Delsarte–Yudin and Cohn–Woo three-point bounds for 13 particles on the sphere S³ with the long-range repulsion −r^(3/2)

N = 13 classical particles lie on the unit sphere in ℝ⁴, and r is the chord between two. The energy E sums −r^(3/2) over all 78 pairs, and E₀ is its minimum.

Bounds are rounded outwards (lower ones down, upper ones up). The percentages that pairs and triples leave or close come from the printed bounds.

With t = x·y = 1 − r²/2, a pair has f(t) = −(2 − 2t)^(3/4). The zonal polynomials of S³ are P₁ = t, P₂ = (4t² − 1)/3, P₃ = 2t³ − t, P₄ = (16t⁴ − 12t² + 1)/5, … By the addition theorem, each structure factor S_k = 1 + (2/13) Σ_pairs P_k(t) is a sum of squares. For h = Σ c_k P_k,
E = 84.5 c₀ − 6.5 h(1) + Σ_pairs (f − h) + 6.5 Σ_(k≥1) c_k S_k,
so E₀ ≥ 84.5 c₀ − 6.5 h(1) if h ≤ f and c₁, c₂, … ≥ 0.

Where should h touch f? The uniform moments are ⟨t^j⟩ = 0, 1/4, 0, 1/8, … If S₁ to S_m vanished, a particle's 12 partners would have Σ t^j = 13⟨t^j⟩ − 1 = −1, 9/4, −1, 5/8, … up to j = m. Rule m, the Gauss or Radau quadrature for these sums, puts w partners at each root t of a polynomial. As f's derivatives are nonnegative, its Hermite interpolant there is an h ≤ f. Each has c_k ≥ 0, and proves E₀ ≥ 6.5 Σ w f. The last column is the rule's own 1 + Σ w P_(m+1)(t), which no real configuration can make negative. All entries are calculated from the unrounded t and w.
m | polynomial | t (w) | f(t) | lower bound | S_(m+1)
1 | 12t + 1 | −1/12 (12) | −1.786 | −139.30 | −2.9
2 | (t + 1)(44t − 5) | −1 (2.12), 0.114 (9.88) | −2.828, −1.536 | −137.659 | −2.2
3 | 32t² + 12t − 5 | −5/8 (4.57), 1/4 (7.43) | −2.421, −1.355 | −137.3713 | 0.33
At m = 4 the rule needs w = −0.59 at t = −1. Rule 3 has S₅ = 3.0, S₆ = 1.2, S₇ = −0.43, S₈ = 1.1, S₉ = 1.2. Imposing S_k ≥ 0 up to k = 16 gives −137.3655.

For an explicit h of degree 3, round the nodes to −0.6, −0.6, 0.2, 0.2 (doubled where h is tangent). Calculated unrounded and shown to 6 decimals, f's divided differences are
order 0: −2.392558, −2.392558, −1.422624, −1.422624
order 1: 1.121512, 1.212418, 1.33371
order 2: 0.113633, 0.151614
order 3: 0.047476
h = −2.392558 + 1.121512(t + 0.6) + 0.113633(t + 0.6)² + 0.047476(t + 0.6)²(t − 0.2)
= −1.682161 + 1.263569t + 0.16111t² + 0.047476t³
= −1.641884 + 1.287307 P₁ + 0.120832 P₂ + 0.023738 P₃.
Here f − h = (t + 0.6)²(t − 0.2)² f⁽⁴⁾(ξ)/24 ≥ 0, h(1) = −0.210007 and E₀ ≥ −137.375.

Could real particles follow rule 3? Call its shells A, B. The polynomials ℓ_a = Σ ℓ_ak P_k that are 1 on shell a and 0 on the others are 0.2857 − 1.1429 P₁, 0.7143 + 1.1429 P₁. Sums of their products would be uniform averages, so a pair in shell c, at t, would carry 13 Σ ℓ_ak ℓ_bk P_k(t)/n_k − ℓ_a(1)δ_bc − ℓ_b(1)δ_ac triangles with the other sides a and b, where n_k = 1, 4 counts harmonics. The table uses the unrounded t and ℓ.
ab on c | Gram determinant | count
AA on A | −0.66 | 0.122
AB on A | 0.352 | 3.449
BB on A | 0.406 | 3.98
AA on B | 0.352 | 2.122
AB on B | 0.406 | 2.449
BB on B | 0.844 | 3.98
The count is positive, although a negative determinant forbids the triangle, for AA on A. About one particle, each of its B partners would see others at azimuthal cosines −0.733 (×2.449), 0.2 (×3.98), so (from the unrounded values) their structure factors on S² would start 0, 0, 0.17, 1, 3.22, 0.11, −0.25, first negative at k = 7.

For three distinct particles x, y, z let u = x·y, v = x·z, p = y·z − uv and q = (1 − u²)(1 − v²). The zonal polynomials of the azimuths about x become Q₀ = 1, Q₁ = p, Q₂ = (3p² − q)/2, Q₃ = (5p³ − 3pq)/2, Q₄ = (35p⁴ − 30p²q + 3q²)/8, Q₅ = (63p⁵ − 70p³q + 15pq²)/8, … Averaged over triples, M_k[i, j] = 11⟨u^i v^j Q_k⟩ + ⟨u^(i+j) (1 − u²)^k⟩ is positive semidefinite, by the same addition theorem, and the Gram determinant requires q ≥ p². A semidefinite program adds this up to total degree D, and interval arithmetic verifies its bound.
D | moments | nearest shells t (w) with w > 0.06, uncertified | lower bound | seconds
6 | 22 | −0.67 (3.6), −0.36 (1.3), 0.26 (7.1) | no gain | 0.1
8 | 40 | −0.67 (3.5), −0.36 (1.3), 0.26 (7.1) | −137.3654 | 0.4
10 | 66 | −0.69 (2.5), −0.53 (1.9), −0.12 (0.7), 0.26 (6.6), 0.37 (0.3) | −137.3634 | 0.5
12 | 101 | −0.72 (1.8), −0.57 (2.3), −0.32 (0.6), 0.16 (2.6), 0.3 (4.7) | −137.36101 | 1.1
14 | 146 | …, −0.64 (2.5), −0.43 (1.2), 0.04 (0.9), 0.26 (5.7), 0.35 (0.8) | −137.36069 | 7.6
16 | 203 | …, −0.46 (1.3), −0.18 (0.3), 0.12 (1.3), 0.28 (5.8), 0.38 (0.1) | −137.36030 | 36

The best of 1000 numerical descents has, numerically, the same distances around every particle. Its pairs lie at t = −0.663 (×26), 0.068 (×26), 0.344 (×26), where f = −2.463, −1.595, −1.225 (at the unrounded t). Its verified energy gives −137.36030 ≤ E₀ ≤ −137.35146. Random positions average −127.538, so the correlation energy (the amount that the upper bound saves) is 9.813. Pairs alone leave 0.14% of the correlation energy. Triples close 0% of that at D = 6, 0.7% at D = 8, 15.0% at D = 10, 32.0% at D = 12, 34.3% at D = 14 and 37.0% at D = 16, leaving 0.090%.

At D = 12 the gain over pairs (uncertified) falls to 87% without M₀, 35% without M₁, 15% without M₂, 87% without M₃, 63% without M₄ and 84% without M₅. It stays above 95% without q ≥ p². These tests don't cover the other constraints. At D = 16, S₁ to S₇ are 0, 0, 0.0048, 0.53, 2.7, 1.2, 0.087 in the relaxed optimum (where 0 means under 10⁻⁴) and 0, 0, 0, 0.65, 2.7, 0.70, 0.25 in the trial. On the trial, the certificate's slack comes from penalized triangles (44%), M₄ (29%), M₅ (13%) and smaller terms (14%). No pair's slack can exceed the gap, so interval bounds on it show that a ground state has every r ≥ 0.08.